Free energy of the spin-½ Ising ferromagnet in a tilted field on the triangular lattice at T = 2

The infinite triangular lattice has a site at each integer (x,y). Bonds join sites that differ by (1,0), (0,1) or (1,−1). Each site has Pauli matrices X, Y, Z, and H is the sum of −ZᵢZⱼ over bonds and −2 Xᵢ − Zᵢ over sites. Bound f = −T ln tr e^(−H/T) per site.

Bounds are rounded outwards (lower ones down, upper ones up). Gaps and their scale Δ come from the printed numbers, and Δ is rounded up.

Cover the lattice with copies of a tile of N sites. The product of their Gibbs states gives Nf ≤ −T ln tr e^(−H_tile/T) + ⟨cut bonds⟩ (Gibbs–Bogoliubov). For a lower bound, put bonds related by H's symmetries in one class, and divide each coupling in the tile by the share of its class that the tiles keep. H is then the mean of that tiling's symmetric images, and as f is concave in H, Nf is at least the scaled tile's free energy.

The tile 1 = (0,−1), 2 = (0,0), repeated by (1,0) and (0,2), has these levels.
on ↑↑, ↑↓, ↓↑, ↓↓, [−3, −2, −2, 0; −2, 1, 0, −2; −2, 0, 1, −2; 0, −2, −2, 1] gives −4.806, −0.612, 1, 4.419
With them unrounded, the trace is e^(2.4032) + e^(0.306) + e^(−1/2) + e^(−2.21) ≈ 13.133, and the cut bonds add −1.1110, so f ≤ −3.1306. Scaling 1–2 by 6 makes the trace e^(4.31033) + e^(2.3082) + e^(−3) + e^(−3.62) ≈ 84.60, so f ≥ −4.4380.

The tile 1 = (0,0), 2 = (1,0), 3 = (0,1), repeated by (3,0) and (1,1), has these levels.
the characteristic polynomial has the factor E⁴ + 4E³ − 52E² − 144E + 144, and the levels are −7.973, −3.446, 1 − √5 (×2), 0.791, 1 + √5 (×2), 6.628
With them unrounded, the trace is e^(3.986338) + e^(1.72315) + 2e^(0.61803) + e^(−0.3953) + 2e^(−1.6180) + e^(−3.314) ≈ 64.276, and the cut bonds add −2.2659, so f ≤ −3.5307. Scaling 1–2, 1–3, 2–3 by 3 makes the trace e^(6.4344) + e^(3.609) + e^(−0.10) + 2e^(−0.38) + 2e^(−2.62) + e^(−3.95) ≈ 662.3, so f ≥ −4.3305.

The tile 1 = (0,−1), 2 = (1,−1), 3 = (−1,0), 4 = (0,0), repeated by (2,0) and (0,2), has these levels.
−11.296, −6.060, −4.806, −3.793, 1 − 2√5, −2.336, −0.612, 0.555, 1 (×2), 2.114, 2.866, 4.419, 1 + 2√5, 6.046, 8.904
With them unrounded, the trace is e^(5.648) + e^(3.03) + e^(2.40) + e^(1.90) + e^(1.74) + … ≈ 335.2, and the cut bonds add −3.386, so f ≤ −3.7538. Scaling 1–2, 1–3, 1–4, 2–4, 3–4 by 12/5 makes the trace e^(8.5897) + e^(4.88) + e^(2.82) + e^(2.80) + e^(1.38) + … ≈ 5552, so f ≥ −4.3110.

These are the bounds from the most compact tiles found, with times that leave out that search.
N | bonds kept | f ≥ | f ≤ | time
2 | 1 of 6 | −4.4380 | −3.1306 | 0.01 s
3 | 3 of 9 | −4.3305 | −3.5307 | <0.01 s
4 | 5 of 12 | −4.3110 | −3.7538 | 0.01 s
5 | 7 of 15 | −4.3090 | −3.8786 | 0.02 s
6 | 9 of 18 | −4.3086 | −3.9485 | 0.02 s
7 | 12 of 21 | −4.3031 | −4.0796 | 0.04 s
8 | 14 of 24 | −4.3089 | −4.0851 | 0.07 s
9 | 16 of 27 | −4.3135 | −4.0851 | 0.3 s
10 | 19 of 30 | −4.3058 | −4.1446 | 2 s

Now order the sites by y, then x. Give each a shield, a few earlier sites, and let h be its bonds to earlier sites plus its field. By strong subadditivity, f is at least the mean over sites of ⟨h⟩ − T[S(site and shield) − S(shield)]. Each term alone is at least −T ln λmax(R), where R is e^(−h/T) traced over the site.
(0,0) has the earlier neighbours (−1,0), (1,−1), (0,−1), and R has eigenvalues 3.086 (×3), 4.356 (×4), 9.463. Its shield then grows by (2,−1).
So −2 ln(9.463) gives f ≥ −4.50. The Markov entropy decomposition instead minimizes that mean over density matrices that agree wherever their images under H's symmetries overlap, with shields grown to k sites. Its gap to the best tiling's f ≤ −4.1446 is given relative to Δ = 2.91, the most that the best lower bound lets f lie below −T ln 2.
k | unknown averages | f ≥ | gap/Δ | time
3 | 46 | −4.2879 | 4.9% | 0.07 s
4 | 376 | −4.2877 | 4.9% | 1 s

These are some uncertified averages in the density matrices that attain those bounds, with a dash where none of them holds the sites.
average | k = 3 | k = 4
⟨ZZ⟩ on (0,0), (1,0) | 0.914 | 0.915
⟨X⟩ on (0,0) | 0.286 | 0.286
⟨Z⟩ on (0,0) | 0.956 | 0.956
⟨ZZ⟩ on (0,0), (2,−1) | 0.917 | 0.914
⟨ZZ⟩ on (−1,0), (2,−1) | – | 0.914
⟨ZZ⟩ on (0,−1), (2,−1) | – | 0.915

For comparison, the high-temperature series −T ln 2 − 4T⁻¹ − 5T⁻² − (35/3)T⁻³ is no bound. It is set beside the bounds on f here.
T | k = 3 ≥ | tiles ≤ | series
8 | −6.258 | −6.068 | −6.146
4 | −4.459 | −4.137 | −4.267
2 | −4.288 | −4.144 | −6.095
1 | −4.286 | −4.191 | −21.360
1/2 | −4.287 | −4.192 | −121.680